Certified bond orders and charges of the trivinylmethyl cation in the Hubbard model

The neutral parent is C₇H₉, with the SMILES [CH2]C=C(C=C)C=C. Its seven carbons, numbered in that order, have one π orbital each, and the six bonds are 1–2–3–4–5, 6–7 and 3–6. The Hamiltonian is H = −t Σ hᵢⱼ + U Σ nᵢ↑nᵢ↓, where hᵢⱼ = Σσ (c†ᵢσ cⱼσ + h.c.) hops along a bond. Here t = 1 and U = 2, so energies are in units of t.

Consider the lowest state of this finite lattice model with six π electrons and total spin S = Sᶻ = 0, or the equal mixture if there are several. We bound its expectation values of nine local operators X, such as h₁₂, n₂, n₁↑n₁↓ and S₁·S₂. A bond's order is ⟨hᵢⱼ⟩/2.

Bounds are rounded outwards (lower ones down, upper ones up). Ratios and percentages come from the printed numbers.

The Hückel levels are ±2, ±1 (twice) and 0, so six free electrons close a shell below a gap of 1.000. A Lanczos vector of spin 0 over 1225 determinants shows that the lowest singlet has ⟨H⟩ ≤ −5.9279, against −5.3974 for the best determinant found, a correlation energy of 0.5305. So that singlet's ⟨X⟩ lies between the least and greatest values over all moments that obey its ceiling on ⟨H⟩, make ⟨A†B⟩ a positive semidefinite matrix, and have ⟨A†Z⟩ = 0 for Z = Σnᵢ − 6 and the total Sᶻ and S⁺. They are also invariant under spin rotations and the six permutations of the atoms that preserve H. A and B run over 1, cᵢσ, nᵢ, nᵢ↑nᵢ↓, cᵢ↑cᵢ↓ and the spins Sᵢ and the families below, together with adjoints, spin-rotated images and i ↔ j.

level | added | moments | ⟨H⟩ ≥ | room under the ceiling | room/correlation energy | seconds for all X
1 | nᵢ↓cᵢ↑ on the 7 atoms | 62 | −6.1930 | 0.2651 | 50% | 1.7
2 | Sᶻᵢcⱼ↑ + S⁻ᵢcⱼ↓ on the 6 bonds; Sᶻᵢcₖ↑ + S⁻ᵢcₖ↓ on the 6 pairs i, k two bonds apart | 146 | −5.9737 | 0.0458 | 8.6% | 3.9
3 | c†ⱼ↓cᵢ↑cᵢ↓ on the 6 bonds; c†ᵢσ cⱼσ′ and cᵢσ cⱼσ′ on the 6 bonds; nᵢcⱼ↑ on the 6 bonds; the spin-½ parts of c†cc, one factor per atom, on the 6 connected triples | 479 | −5.9294 | 0.0015 | 0.28% | 54
4 | stationarity conditions, ⟨[H, A†B]⟩ = 0, true of any eigenstate, for A and B of the form cᵢ↑ or nᵢ↓cᵢ↑ | 479 | −5.9293 | 0.0014 | 0.26% | 50

Each end of each interval on ⟨X⟩ has its own verified certificate.

X | free electrons | level 1 | level 2 | level 3 | level 4 | symmetry-averaged trial state
h₁₂ | 1.667 | [1.19, 1.73] | [1.39, 1.63] | [1.5218, 1.5609] | [1.5373, 1.5464] | 1.5433
h₂₃ | 1.000 | [0.70, 1.12] | [0.877, 1.048] | [0.9426, 0.9737] | [0.9546, 0.9613] | 0.9573
h₁₂ − h₂₃ | 0.667 | [0.11, 0.95] | [0.37, 0.73] | [0.5522, 0.6143] | [0.5764, 0.5914] | 0.5860
n₂ | 1.000 | [0.70, 1.06] | [0.836, 0.994] | [0.9069, 0.9349] | [0.9192, 0.9223] | 0.9211
n₃ | 0.750 | [0.47, 1.18] | [0.62, 0.92] | [0.7308, 0.7839] | [0.7536, 0.7607] | 0.7566
n₁↑n₁↓ | 0.141 | [0.006, 0.151] | [0.048, 0.117] | [0.0776, 0.0900] | [0.0830, 0.0844] | 0.0839
n₂↑n₂↓ | 0.250 | [0.031, 0.230] | [0.096, 0.181] | [0.1362, 0.1511] | [0.1428, 0.1445] | 0.1439
S₁·S₂ | −0.260 | [−0.57, 0.59] | [−0.414, −0.306] | [−0.3775, −0.3594] | [−0.3706, −0.3663] | −0.3690
S₂·S₃ | −0.094 | [−0.60, 0.42] | [−0.161, −0.072] | [−0.1201, −0.1057] | [−0.1164, −0.1091] | −0.1123

Level 1 proves that bond 1–2 has a higher order than 2–3. Level 2 proves that the interaction lowers ⟨n₁↑n₁↓⟩, that the interaction lowers ⟨S₁·S₂⟩, that atom 2 has a positive π charge and that atom 3 has a positive π charge. Subtracting level 4's intervals of h₁₂ and h₂₃ would give [0.5760, 0.5918], 1.05 times as wide as bounding the difference itself. Stationarity narrows the intervals by 49% for S₂·S₃ up to 89% for n₂.

A worse trial state raises the ceiling. At level 3 the interval for h₂₃ then grows like this:

ceiling raised by | room | interval | width/√room
0 | 0.0015 | [0.9426, 0.9737] | 0.80
0.001 | 0.0025 | [0.9378, 0.9782] | 0.81
0.004 | 0.0055 | [0.9273, 0.9877] | 0.81
0.02 | 0.0215 | [0.8953, 1.0148] | 0.81

From the first row to the third, the width goes as the room to the power 0.51, near the ½ expected if the least energy at fixed ⟨X⟩ is quadratic in ⟨X⟩.